Frustrating spins 1/2 on a 13-site fragment of the face-centred cubic lattice

All 13 sites have spin s = 1/2. H = Σ J Sᵢ·Sⱼ over 18 bonds:
J = 1 on 1–2, 1–3, 1–5, 2–4, 3–4, 4–6, 4–7, 5–8, 8–9, 8–10, 9–11, 10–11, 11–12, 11–13
J = x on 2–6, 3–7, 9–12, 10–13
As x rises from 0, bound the first point x* at which the ground state's total spin changes.

Bounds are rounded outwards (lower ones down, upper ones up), and the intercepts and slopes of the states' lines are rounded up. Percentages come from the printed bounds.

Write H = A + xB. For x ≤ 0, Lieb–Mattis applies to the sublattices {1,4,8,11} and {2,3,5,6,7,9,10,12,13}, of spins 4×1/2 = 2 and 9×1/2 = 9/2, so S = 5/2. Let E be the lowest energy with S = 5/2, and F that of the other 6 sectors. Certified diagonalization (0.2 s) gives, at x = 0:
S | multiplets | energy ≥ | slope ⟨B⟩ ≤
1/2 | 429 | −5.166 | 0.770
3/2 | 572 | −5.258 | 0.827
5/2 | 429 | −5.343 | 0.881
7/2 | 208 | −3.811 | 0.949
9/2 | 65 | −1.824 | 0.954
11/2 | 12 | 0.820 | 0.974
The one sector left out has energy ≥ 3.499.

Split B into solvable pieces:
  S₂·S₆ ≥ −(1/2)×(1/2 + 1) = −0.75; likewise S₃·S₇, S₉·S₁₂ and S₁₀·S₁₃
So B ≥ −4×0.75 = −3. By Weyl, F ≥ −5.258 − 3x while E's state at x = 0 gives E ≤ −5.342 + 0.881x, so x* ≥ 0.084/3.881 ≥ 0.0216.

E and F are concave, so they lie above their chords and below their states' lines ⟨A⟩ + x⟨B⟩. The spin holds while one of E's lines is under F's chords, and has changed once one of F's lines is under E's chords. A coarse scan first finds the spin changed at x = 1, so start there.
x = 1: E ≥ −4.555 with line −5.162 + 0.608x, and F ≥ −5.294 (S = 1/2) with line −3.905 − 1.388x.
  −5.342 + 0.881x minus F's chord is −0.084 at 0 and 0.833 at 1, so x* ≥ 1×0.084/0.917 ≥ 0.091.
  −3.905 − 1.388x minus E's chord is 1.438 at 0 and −0.738 at 1, so x* ≤ 1×1.438/2.176 ≤ 0.67.
x = 0.5: E ≥ −4.919 with line −5.321 + 0.806x, and F ≥ −4.897 (S = 3/2) with line −5.16 + 0.528x.
  [0, 0.5] is safe: at worst, at 0.5, −4.918 < −4.897.
  −5.321 + 0.806x minus F's chord is −0.021 at 0.5 and 0.779 at 1, so x* ≥ 0.5 + 0.5×0.021/0.8 ≥ 0.51.
  −5.16 + 0.528x minus E's chord is 0.023 at 0.5 and −0.077 at 1, so x* ≤ 0.5 + 0.5×0.023/0.1 ≤ 0.62.
x = 0.65: E ≥ −4.801 with line −5.299 + 0.769x, and F ≥ −4.902 (S = 1/2) with line −4.443 − 0.703x.
  −5.321 + 0.806x minus F's chord is −0.021 at 0.5 and 0.1049 at 0.65, so x* ≥ 0.5 + 0.15×0.021/0.1259 ≥ 0.525.
  −4.443 − 0.703x minus E's chord is 0.1245 at 0.5 and −0.09895 at 0.65, so x* ≤ 0.5 + 0.15×0.1245/0.22345 ≤ 0.584.
x = 0.55: E ≥ −4.879 with line −5.315 + 0.795x, and F ≥ −4.873 (S = 3/2) with line −5.117 + 0.447x.
  [0.5, 0.55] is safe: at worst, at 0.55, −4.877 < −4.873.
  −5.315 + 0.795x minus F's chord is −0.00475 at 0.55 and 0.10375 at 0.65, so x* ≥ 0.55 + 0.1×0.00475/0.1085 ≥ 0.554.
  −5.117 + 0.447x minus E's chord is 0.00785 at 0.55 and −0.02545 at 0.65, so x* ≤ 0.55 + 0.1×0.00785/0.0333 ≤ 0.574.
x = 0.58: E ≥ −4.8549 with line −5.3112 + 0.7869x, and F ≥ −4.8674 (S = 3/2) with line −4.7921 − 0.1297x.
  −5.3112 + 0.7869x minus F's chord is −0.005405 at 0.55 and 0.012602 at 0.58, so x* ≥ 0.55 + 0.03×0.005405/0.018007 ≥ 0.5590.
  −4.7921 − 0.1297x minus E's chord is 0.015565 at 0.55 and −0.012426 at 0.58, so x* ≤ 0.55 + 0.03×0.015565/0.027991 ≤ 0.5667.
x = 0.565: E ≥ −4.8667 with line −5.3133 + 0.7906x, and F ≥ −4.8661 (S = 3/2) with line −5.1024 + 0.4183x.
  [0.55, 0.565] is safe: at worst, at 0.565, −4.8666 < −4.8661.
  −5.3133 + 0.7906x minus F's chord is −0.000511 at 0.565 and 0.012648 at 0.58, so x* ≥ 0.565 + 0.015×0.000511/0.013159 ≥ 0.5655.
  −4.7921 − 0.1297x minus E's chord is 0.0013195 at 0.565 and −0.012426 at 0.58, so x* ≤ 0.565 + 0.015×0.0013195/0.0137455 ≤ 0.5665.

So 0.5655 ≤ x* ≤ 0.5665. The width is 0.18% of the lower end, and Weyl's bound reached 3.8% of that end. To first order in x, S = 3/2 would cross at (−5.258 + 5.343)/(0.881 − 0.827) ≈ 1.57. Classical spins start to cant near 0.500. Further diagonalization finds a ground state with S = 3/2 at x = 0.568; S = 1/2 at x = 1, 1.5, 2, 3, 5 and 10.